Density-matrix conditions for an 11-site piece of the triangular lattice in the Hubbard model

The sites, with one orbital each, lie on a triangular grid:

     1
   2   3
 4   5   6   7   8
           9  10
            11

The 18 nearest-neighbour bonds are 1–2–3, 4–5–6–7–8, 9–10–11, 1–3, 2–4, 2–5, 3–5, 3–6, 6–9, 7–9, 7–10, 8–10 and 9–11. The Hamiltonian is H = −t Σ hᵢⱼ + U Σ nᵢ↑nᵢ↓, where hᵢⱼ = Σσ (c†ᵢσ cⱼσ + h.c.) hops along a bond. Here t = −1 and U = 2, so energies are in units of |t|.

We bound E₀, the lowest energy of this finite lattice model with 11 electrons and any spin, by minimizing ⟨H⟩ under conditions that every two-electron density matrix obeys. The dual solutions are verified in interval arithmetic.

Bounds are rounded outwards (lower ones down, upper ones up, after a tiny safety margin that can shift even round values). Gaps, gains and their percentages come from the printed numbers.

The one-electron levels are −2, −1.618 (twice), −1.473, −1.361, −0.463, 0.618 (twice), 0.833, 2.935 and 3.529, so 11 free electrons leave an open shell, with one in the orbital at −0.463. The best determinant found gives E₀ ≤ −11.094 and a Lanczos vector of spin 1/2 over 213,444 determinants gives E₀ ≤ −11.666, a correlation energy of 0.572.

Averaged over spin rotations and the eight permutations of the sites that preserve H, the one- and two-electron density matrices have 699 distinct entries, which fix ⟨H⟩ and are tied by ⟨Σnᵢ⟩ = 11 and ⟨c†c(Σnᵢ − 11)⟩ = 0. Condition D asks for ⟨A†A⟩ ≥ 0 for every combination A of products cc, which gives blocks of 66 singlet and 55 triplet pairs. Alone, it lets all 55 electron pairs take the ground state of two electrons with the one-body terms divided by 10. That energy is at least −0.3492 for a singlet and −0.3619 for a triplet, so E₀ ≥ 55×(−0.3619) = −19.9045. This puts 5.50 electrons in one orbital.

Q does the same for c†c†, and G for c†c less a constant, with 121 charge and 121 spin operators. T1 and T2 ask for ⟨A†A + AA†⟩ ≥ 0 with A made of ccc or of c†cc, in which three-electron terms cancel. Here their terms lie on at most two sites or on one of the 30 connected triples. Symmetry splits the blocks further.

conditions | largest block | seconds | E₀ ≥ | gap/correlation energy
DQ | 22 | 0.4 | −13.312 | 288%
DG | 33 | 1.1 | −12.048 | 67%
DQG | 33 | 1.4 | −11.984 | 56%
DQG + T1 | 44 | 1.8 | −11.873 | 36%
DQG + T2 terms within a bond | 33 | 2.0 | −11.980 | 55%
DQG + T2 terms on any two sites | 91 | 2.4 | −11.891 | 39%
DQG + T1 + T2 | 136 | 5.5 | −11.775 | 19%
DQG at Sᶻ = ½, without the spin average | 65 | 14 | −11.902 | 41%

The optima found violate the missing conditions by these lowest eigenvalues, for A with a unit vector of coefficients over distinct products of spin orbitals.

optimum | Q (singlet, triplet) | G (charge, spin) | T1 (spin ½, 3/2) | T2 (spin ½, 3/2)
D | −4.5, −1.8 | −19, −4.5 | −3.9, −1.6 | −14, −3.3
DQ | imposed | −0.26, −0.27 | −0.076, −0.034 | −0.34, −0.30
DG | −0.095, −0.010 | imposed | −0.059, −0.0087 | −0.062, −0.019
DQG | imposed | imposed | −0.026, −0.0043 | −0.034, −0.019
DQG + T1 | imposed | imposed | imposed | −0.011, −0.0092

A most violated T2 operator at the DQG optimum has 0.5%, 62.9% and 36.6% of its weight on one, two and three sites. Of the 0.209 that T1 and T2 gain together, T1 alone brings 53% and T2 within bonds 2%. Taking one block out of DQG lowers its unrounded bound by 0.292 for G's spin block, 0.056 for D's singlets, 0.052 for Q's singlets, 0.051 for G's charge block, 0.005 for D's triplets and 0.002 for Q's triplets. Some of the uncertified optimal moments compare with the symmetry-averaged trial state's as follows.

moment | DQ | DQG | all five | trial state
⟨n₁⟩ | 0.945 | 0.922 | 0.924 | 0.922
⟨n₂⟩ | 1.074 | 1.095 | 1.095 | 1.100
⟨n₃⟩ | 1.026 | 1.042 | 1.040 | 1.040
⟨n₆⟩ | 0.965 | 0.954 | 0.955 | 0.954
⟨n₁↑n₁↓⟩ | 0.071 | 0.127 | 0.141 | 0.147
⟨n₂↑n₂↓⟩ | 0.140 | 0.222 | 0.241 | 0.255
⟨n₃↑n₃↓⟩ | 0.110 | 0.188 | 0.205 | 0.218
⟨n₆↑n₆↓⟩ | 0.082 | 0.161 | 0.179 | 0.185
⟨h₁₂⟩ | −1.095 | −1.094 | −1.108 | −1.124
⟨h₁₃⟩ | −1.106 | −1.086 | −1.103 | −1.117
⟨h₂₃⟩ | −0.531 | −0.570 | −0.565 | −0.563
⟨h₃₅⟩ | −0.604 | −0.649 | −0.642 | −0.644
⟨h₃₆⟩ | −0.835 | −0.854 | −0.871 | −0.868
⟨S₁·S₂⟩ | −0.389 | −0.182 | −0.178 | −0.172
⟨S₁·S₃⟩ | −0.404 | −0.174 | −0.175 | −0.170
⟨S₂·S₃⟩ | −0.058 | −0.035 | −0.018 | −0.015
⟨S₃·S₅⟩ | −0.085 | −0.049 | −0.037 | −0.026
natural occupation 5 | 1.932 | 1.933 | 1.933 | 1.949
natural occupation 6 | 1.021 | 1.010 | 1.013 | 1.006
natural occupation 7 | 0.068 | 0.075 | 0.077 | 0.060

As U varies, the first three rungs give these lower bounds.

U | best determinant | trial spin | E₀ ≤ | DQ | DG | DQG | last gap/correlation energy
−4 | −28.829 | 1/2 | −30.115 | −220.001 | −31.438 | −31.377 | 98%
1 | −13.838 | 1/2 | −13.979 | −14.594 | −14.086 | −14.064 | 60%
2 | −11.094 | 1/2 | −11.666 | −13.312 | −12.048 | −11.984 | 56%
4 | −6.292 | 1/2 | −8.011 | −11.596 | −9.135 | −8.983 | 57%
8 | −3.060 | 1/2 | −4.279 | −9.523 | −5.981 | −5.785 | 124%
16 | −1.509 | 1/2 | −2.160 | −7.270 | −3.444 | −3.301 | 175%